Borromean windows of AABC and its parts, in barrier-ringed wells

Particles move in the three-dimensional continuum at zero total momentum, with H = Σkᵢpᵢ² + gΣxᵢⱼ v(rᵢⱼ), p = −i∇ and v(r) = −exp(−r²) + 0.3 exp(−(r/1.5)²). Here k = ħ²/2m is 1/2 for A, 1/2 for B and 1 for C, and x is 0 for AA, 1 for AB, 1.3 for AC and 0 for BC. Like particles are bosons. For AAB, AAC, ABC and AABC, numbered as written, bound the critical g above which H has negative spectrum. Which can be bound while none of their parts is?

Bounds are rounded outwards (lower ones down, upper ones up), which can only narrow a proved window. The table's ratios come from the printed bounds, and are also rounded outwards.

Counting nodes at zero energy shows that p² + gv first binds at g₀ ∈ [6.4118, 6.4119]. So a pair binds at g₀(kᵢ + kⱼ)/x, which is in [6.411, 6.412] for AB and [7.398, 7.399] for AC.
If the kinetic energy T is at least Σaᵢⱼpᵢⱼ², with each pᵢⱼ conjugate to rᵢⱼ, then H ≥ 0 for g ≤ g₀ min(a/x). The naive shares (kᵢ + kⱼ)/(number of bodies − 1) drop each pair's overall motion, and Hall and Post's (kᵢ + kⱼ)(mᵢ + mⱼ)/Σm do not. Better still, take a simplex with squared edges Dᵢⱼ, put (Dⱼₗ − Dᵢₗ)/2Dᵢⱼ of each spectator's pₗ into pᵢⱼ, match T whenever pᵢ = −pⱼ and the rest vanish, and tune D until a is nearly proportional to x. Shares and their equations are exact rationals, used unrounded, and decimals of a/x are rounded down. In the other direction, a trial state has negative energy above g = ⟨T⟩/⟨−Σxv⟩.

AAB. For AB, the naive a/x = 1/2 gives 3.205, and Hall and Post's 2/3 gives 4.274. Edges D₁₂ = 38 and D₁₃ = 26 give p₁₂ = (p₁ − p₂)/2 and p₁₃ = (p₁ − p₃)/2 − (3/13)p₂. Matching needs
a₁₂ + (361/338) a₁₃ = 1
(1/4) a₁₂ + (725/676) a₁₃ = 1
so T = (2/363) p₁₂² + (338/363) (p₁₃² + p₂₃²). Now a/x ≥ 0.9311, and nothing binds up to 5.970.

AAC. For AC, the naive a/x = 15/26 gives 3.699, and Hall and Post's 9/13 gives 4.438. Edges D₁₂ = 21 and D₁₃ = 17 give p₁₂ = (p₁ − p₂)/2 and p₁₃ = (p₁ − p₃)/2 − (2/17)p₂. Matching needs
a₁₂ + 0.7630 a₁₃ ≈ 1
(1/4) a₁₂ + 1.1462 a₁₃ ≈ 1.5
so T ≈ 0.001811 p₁₂² + 1.308 (p₁₃² + p₂₃²). Now a/x ≥ 1.006, and nothing binds up to 6.450.

ABC. For AB and AC, the naive a/x = (1/2, 15/26) gives 3.205, and Hall and Post's (4/5, 9/13) gives 4.438. Edges D₁₂ = 39, D₁₃ = 435 and D₂₃ = 439 give p₁₂ = (p₁ − p₂)/2 + (2/39)p₃, p₁₃ = (p₁ − p₃)/2 + (40/87)p₂ and p₂₃ = (p₂ − p₃)/2 + (198/439)p₁. Matching needs
a₁₂ + 0.0016 a₁₃ + 0.0024 a₂₃ ≈ 1
0.2013 a₁₂ + a₁₃ + 0.9044 a₂₃ ≈ 1.5
0.3039 a₁₂ + 0.9212 a₁₃ + a₂₃ ≈ 1.5
so T ≈ 0.9979 p₁₂² + 1.299 p₁₃² + 0.0004340 p₂₃². Now a/x ≥ (0.9978, 0.9989), and nothing binds up to 6.397.

AABC. For AB and AC, the naive a/x = (1/3, 5/13) gives 2.137, and Hall and Post's (4/7, 0.4945) gives 3.170. Edges D₁₂ = 76, D₁₃ = 61, D₁₄ = 86 and D₃₄ = 95 give p₁₂ = (p₁ − p₂)/2, p₁₃ = (p₁ − p₃)/2 − (15/122)p₂ + (9/122)p₄, p₁₄ = (p₁ − p₄)/2 + (5/86)p₂ + (17/86)p₃ and p₃₄ = (p₃ − p₄)/2 + (5/38)(p₁ + p₂). Matching needs
a₁₂ + 0.7761 a₁₃ + 0.3905 a₁₄ ≈ 1
(1/4) a₁₂ + 1.1422 a₁₃ + 0.1109 a₁₄ + 0.1357 a₃₄ ≈ 1
(1/4) a₁₂ + 0.2204 a₁₃ + 1.3115 a₁₄ + 0.3989 a₃₄ ≈ 1.5
0.6584 a₁₃ + 0.9735 a₁₄ + a₃₄ ≈ 1.5
so T ≈ 0.002498 p₁₂² + 0.7763 (p₁₃² + p₂₃²) + 1.012 (p₁₄² + p₂₄²) + 0.004132 p₃₄². Now a/x ≥ (0.7763, 0.7781), and nothing binds up to 4.977.

Sums of correlated Gaussians (their number and time in brackets) give upper bounds. A cluster also has negative spectrum once any part of it does, which gives the better upper bound 6.412 for ABC (from AB). The last column is the critical g relative to the g at which one of the cluster's pairs first binds, so it is at most 1.
cluster | critical g ≥ | ≤, small basis | ≤, large basis | ratio
AAB | 5.970 | 6.358 (8, 0.1 s) | 6.336 (32, 1.2 s) | [0.931, 0.989]
AAC | 6.450 | 7.074 (8, 0.2 s) | 7.060 (32, 1.4 s) | [0.871, 0.955]
ABC | 6.397 | 6.454 (8, 0.1 s) | 6.419 (32, 0.8 s) | [0.997, 1.000]
AABC | 4.977 | 5.800 (10, 0.4 s) | 5.785 (48, 5.5 s) | [0.776, 0.903]
AAB is bound with no bound part for 6.336 < g ≤ 6.411. AAC is bound with no bound part for 7.060 < g ≤ 7.398. For ABC no window below the pair's 6.411 is proved. AABC is bound with no bound part for 5.785 < g ≤ 5.970.